Dicke model of 10 + 50 + 10 qubits

Qubits with Pauli matrices X, Y, Z form groups of N = 10, 50 and 10, and Σₛ sums over group s. They couple to an untruncated mode through q = a + a† and yₛ = ΣₛXᵢ/√Nₛ. In units of a's quantum,
H = a†a + 0.5Σ₁Zᵢ + Σ₂Zᵢ + 2Σ₃Zᵢ + 0.25qy₁ + 0.2qy₂ + 0.4qy₃.
Enclose the ground energy E over all spin sectors, and ⟨q²⟩.

Bounds and percentage ranges are rounded outwards (lower ends down, upper ends up), and product states' energies are rounded up. Gaps and percentage errors come from the printed numbers.

With |A|² = A†A, a†a = |a − a†|²/4 + q²/4 − 1/2, so the commuting coordinates x = (q, y₁, y₂, y₃) have the potential xᵀKx/4, with K = [1, 0.5, 0.4, 0.8; 0.5, 0, 0, 0; 0.4, 0, 0, 0; 0.8, 0, 0, 0]. The qubits' splittings are Δ = 1, 2, 4. If each group were an oscillator (Holstein–Primakoff), the squared frequencies would be the eigenvalues of diag(1, 1, 2, 4)(K + diag(0, 1, 2, 4)), so z⁴ − 22z³ + 101.87z² − 124.76z + 32.64 = 0 and z ≈ 0.359, 1.37, 4.10, 16.2. The unrounded roots estimate E as (Σ√z − 8)/2 − 75 ≈ −75.091812. A product state with ⟨X⟩ = 0, 0, 0, and each mode in its best Gaussian state, gives E ≤ −75.00000. Ritz's method on 4459 permutation-symmetric states about it gives E ≤ −75.09117, a gain of C ≈ 0.0912.

From below, subtract |A|²/4 for one operator A on each mode and each qubit, as if the ground state were a Gaussian in x.
For a: A = (a − a†) + 0.88q + 0.277y₁ + 0.142y₂ + 0.165y₃. Its commutator leaves (0.88 − 1)/2 = −0.06.
For a qubit of group 1: A = −icY + 1.008(X − y₁/√10) + (0.275q + 0.967y₁ − 0.013y₂ − 0.009y₃)/√10. Its own X has the weight 1.008 + (0.967 − 1.008)/10 = 1.0039, so c = 1/1.0039 ≈ 0.996115 makes the commutator supply 0.5Z. In the sum over the group, Σ(X − y/√N)² = N − y² and its cross terms cancel, so the group costs 10(c² + 1.008²)/4 ≤ 5.02078.
For a qubit of group 2: A = −icY + 1.416(X − y₂/√50) + (0.2q − 0.019y₁ + 1.407y₂ − 0.006y₃)/√50. Its own X has the weight 1.416 + (1.407 − 1.416)/50 = 1.41582, so c = 2/1.41582 ≈ 1.412609, and the cost is 50(c² + 1.416²)/4 ≤ 50.00651.
For a qubit of group 3: A = −icY + 2.004(X − y₃/√10) + (0.33q − 0.019y₁ − 0.008y₂ + 1.996y₃)/√10. Its own X has the weight 2.004 + (1.996 − 2.004)/10 = 2.0032, so c = 4/2.0032 ≈ 1.996805, and the cost is 10(c² + 2.004²)/4 ≤ 20.00812.
Let W's rows be the linear forms in x that end each A. What is left of K is
K + diag(0, 1.008², 1.416², 2.004²) − WᵀW = [0.001075, 0.000385, −0.000145, −0.000205; 0.000385, 0.003524, −0.000182, 0.000808; −0.000145, −0.000182, 0.00501, 0.000863; −0.000205, 0.000808, 0.000863, 0.004658].
That is positive semidefinite, with the nonzero pivots 0.0011, 0.0034, 0.0050, 0.0042, so E ≥ −0.06 − 5.02078 − 50.00651 − 20.00812 = −75.09541.

With more digits, and with parts of W left out:
restriction | lower bound | gap/C | time
no x in the mode's A (adiabatic) | −75.501 | 4.5 | 10 ms
W diagonal | −76.268 | 13 | 10 ms
no q in the qubits' A | −75.296 | 2.2 | 10 ms
no y in the mode's A | −75.143 | 0.57 | 10 ms
no restriction | −75.09141 | 0.0026 | 10 ms
The oscillator estimate is too low by 0.44% to 0.71% of C.

Re-optimized squares give H + 0.01q² ≥ −75.07836 and H − 0.01q² ≥ −75.10495. Subtracting E ≤ −75.09117 and dividing shows 1.281 ≤ ⟨q²⟩ ≤ 1.378 in the ground state, where a's vacuum has 1.

With one thing changed, and C taken afresh in each row:
change | product state's ⟨X⟩ | its energy | oscillator estimate | E | gap/C
mode–qubit couplings × 0.25 | 0, 0, 0 | −75.0000000 | −75.0048304 | [−75.0048317, −75.0048293] | 5.0e-4
× 0.5 | 0, 0, 0 | −75.0000000 | −75.0198855 | [−75.0198742, −75.0198657] | 4.3e-4
× 0.75 | 0, 0, 0 | −75.000000 | −75.047189 | [−75.047106, −75.047060] | 9.8e-4
× 1.5 | 0.542, 0.115, 0.25 | −75.087 | unstable | [−75.409, −75.358] | 0.19
× 2 | 0.95, 0.478, 0.772 | −81.299 | unstable | [−81.577, −81.391] | 2.0
each N × 4 | 0, 0, 0 | −300.000000 | −300.091812 | [−300.091711, −300.091647] | 7.0e-4
each N × 20 | 0, 0, 0 | −1500.000000 | −1500.091812 | [−1500.091808, −1500.091779] | 3.2e-4